Handy–Bessis bounds for the asymmetric double well x⁶ − x⁵ − 3x³ − 2x² + 3x

A particle on the whole line has H = ½p² + V, with V = x⁶ − x⁵ − 3x³ − 2x² + 3x and ħ = m = 1. V has a local minimum of −6.41 at x ≈ 1.55; a local minimum of −1.78 at x ≈ −0.661; a local maximum of 0.682 at x ≈ 0.391. Bound the lowest level, E₀.

Bounds, including derived ones, are rounded outwards (lower ones down, upper ones up). Widths come from the printed numbers.

The lowest state has no node, so μₜ = ∫xᵗψ dx are the moments of a positive measure. For a test function h, (H − E)h = R with
  R = −0.5h″ + (x⁶ − x⁵ − 3x³ − 2x² + 3x − E)h.
At E = E₀, ∫Rψ dx = 0. Taking h = xᵗ gives
  μₜ₊₆ − μₜ₊₅ − 3μₜ₊₃ − 2μₜ₊₂ + 3μₜ₊₁ − Eμₜ − 0.5t(t − 1)μₜ₋₂ = 0
With μ₀ = 1, in terms of E, μ₁, μ₂, μ₃, μ₄ and μ₅,
  μ₆ = E − 3μ₁ + 2μ₂ + 3μ₃ + μ₅
  μ₇ = E − 3μ₁ + Eμ₁ − μ₂ + 5μ₃ + 3μ₄ + μ₅
  μ₈ = 1 + E − 3μ₁ + Eμ₁ − μ₂ + Eμ₂ + 2μ₃ + 5μ₄ + 4μ₅
  μ₉ = 1 + 4E − 9μ₁ + Eμ₁ + 5μ₂ + Eμ₂ + 11μ₃ + Eμ₃ + 2μ₄ + 9μ₅

Their Hankel matrix must be positive. For instance,
  μ₄μ₆ − μ₅² = Eμ₄ − 3μ₁μ₄ + 2μ₂μ₄ + 3μ₃μ₄ + μ₄μ₅ − μ₅² ≥ 0
Where that fails, some h has R > 0, which the integral above forbids at E₀. At E = −5,
  h = x⁴ − 6x³ + 12x² − 9.4x + 3.3
  h″ = 12x² − 36x + 24
  R = x¹⁰ − 7x⁹ + 18x⁸ − 24.4x⁷ + 28.7x⁶ − 24.3x⁵ − 8.8x⁴ + 14.9x³ + 19.2x² − 19.1x + 4.5
R is positive, with minimum 0.095 at x ≈ 1.55. As h > 0 too, the local energy E + R/h exceeds E, and E₀ > −5 (Barta).
At E = 1,
  h = x⁸ − 3x⁷ − 10x⁶ + 20x⁵ + 40x⁴ − 27x² − 130x − 130
  h″ = 56x⁶ − 126x⁵ − 300x⁴ + 400x³ + 480x² − 54
  R = x¹⁴ − 4x¹³ − 7x¹² + 27x¹¹ + 27x¹⁰ − x⁹ − 77x⁸ − 290x⁷ − 38x⁶ + 374x⁵ + 554x⁴ + 369x³ − 343x² − 260x + 157
R is positive, with minimum 3.0 at x ≈ 1.92. Here h changes sign at x ≈ −1.13 and 1.97. Kept only where h < 0, so that hR < 0, the test function is a trial state of energy below E, so E₀ < 1.
The table has the best bounds found as more moments are used, each with an exactly checked h. Diagonalization guides the search for E. The interval's width is relative to the first excitation energy, E₁ − E₀ ≈ 2.86.

moments up to | matrix size | E₀ | width | seconds
x⁶ | 4 | ≥ −6.5 | — | 0.02
x⁸ | 5 | ≥ −6.5 | — | 0.02
x¹⁰ | 6 | ≥ −4.7 | — | 0.03
x¹² | 7 | [−4.0, 1.2] | 1.8 | 0.04
x¹⁴ | 8 | [−3.9, −0.1] | 1.3 | 0.04
x¹⁶ | 9 | [−3.5, −2.0] | 0.52 | 0.04
x²⁰ | 11 | [−2.94, −2.52] | 0.15 | 0.07
x²⁴ | 13 | [−2.778, −2.68] | 0.034 | 0.1
x²⁸ | 15 | [−2.761, −2.741] | 0.0070 | 0.2
x³² | 17 | [−2.7485, −2.7447] | 0.0013 | 0.2
x⁴⁰ | 21 | [−2.74713, −2.747000] | 4.5×10⁻⁵ | 0.4

Any positive factor may multiply both the measure and the test function, which changes the recursion. With moments up to x²⁴, and factors scaled to the diagonalized state's size:

factor | E₀ | width
exp(−0.05x²) | [−2.780, −2.69] | 0.031
exp(−0.13x²) | [−2.785, −2.704] | 0.028
exp(−0.3x²) | [−2.793, −2.723] | 0.024
exp(−0.01x⁴) | [−2.775, −2.702] | 0.026
exp(−0.03x⁴) | [−2.772, −2.725] | 0.016
exp(−0.07x⁴) | [−2.761, −2.7428] | 0.0064

With the factor exp(−0.07x⁴),
  R = −0.5h″ + 0.28x³h′ + (0.9608x⁶ − x⁵ − 3x³ − 1.58x² + 3x − E)h
  0.9608μₜ₊₆ − μₜ₊₅ − 3μₜ₊₃ + 0.02(14t − 79)μₜ₊₂ + 3μₜ₊₁ − Eμₜ − 0.5t(t − 1)μₜ₋₂ = 0
At E = −3.2,
  h = x⁸ − 2x⁷ − 5x⁶ + 8x⁵ + 7x⁴ − 8x³ + 10x² − 9x + 7.75
  h′ = 8x⁷ − 14x⁶ − 30x⁵ + 40x⁴ + 28x³ − 24x² + 20x − 9
  h″ = 56x⁶ − 84x⁵ − 150x⁴ + 160x³ + 84x² − 48x + 20
  R = 0.9608x¹⁴ − 2.9216x¹³ − 2.804x¹² + 9.6864x¹¹ + 5.3856x¹⁰ + 2.5536x⁹ − 9.692x⁸ − 62.4872x⁷ + 17.2262x⁶ + 56.77x⁵ + 90.2x⁴ − 87.15x³ − 49.245x² + 18.45x + 14.8
R is positive, with minimum 0.087 at x ≈ 0.837. Also h > 0, so E₀ > −3.2.

moments up to | E₀ with this factor | width | seconds
x⁶ | ≥ −6.0 | — | 0.02
x⁸ | [−5.1, 1.2] | 2.2 | 0.03
x¹⁰ | [−4.6, 0.6] | 1.8 | 0.04
x¹² | [−3.8, −0.5] | 1.2 | 0.05
x¹⁴ | [−3.08, −1.4] | 0.59 | 0.05
x¹⁶ | [−3.08, −2.47] | 0.21 | 0.07
x²⁰ | [−2.778, −2.66] | 0.041 | 0.1
x²⁴ | [−2.761, −2.7428] | 0.0064 | 0.2
x²⁸ | [−2.7479, −2.7452] | 9.4×10⁻⁴ | 0.2
x³² | [−2.74724, −2.74687] | 1.3×10⁻⁴ | 0.2
x⁴⁰ | [−2.7470360, −2.7470300] | 2.1×10⁻⁶ | 0.4

Let E* be the lowest level for V = x⁶ − x⁵ − 3x³ − 2x² + 1.5x. With test functions exp(−0.07x⁴) h,
  R = −0.5h″ + 0.28x³h′ + (0.9608x⁶ − x⁵ − 3x³ − 1.58x² + 1.5x − E)h
  0.9608μₜ₊₆ − μₜ₊₅ − 3μₜ₊₃ + 0.02(14t − 79)μₜ₊₂ + 1.5μₜ₊₁ − Eμₜ − 0.5t(t − 1)μₜ₋₂ = 0
  μ₆ = (1250E − 1875μ₁ + 1975μ₂ + 3750μ₃ + 1250μ₅)/1201
  μ₇ = (1562500E − 2343750μ₁ + 1501250Eμ₁ + 216875μ₂ + 6639125μ₃ + 4503750μ₄ + 1562500μ₅)/1442401
At E = −7.5,
  h = x² + 0.3
  h′ = 2x
  h″ = 2
  R = 0.9608x⁸ − x⁷ + 0.28824x⁶ − 3.3x⁵ − 1.02x⁴ + 0.6x³ + 7.026x² + 0.45x + 1.25
R is positive, with minimum 0.16 at x ≈ 1.55. Also h > 0, so E* > −7.5.
Moments up to x⁴⁰ put E* in [−4.8471267, −4.8471214], and E* − E₀ in [−2.1000967, −2.1000854].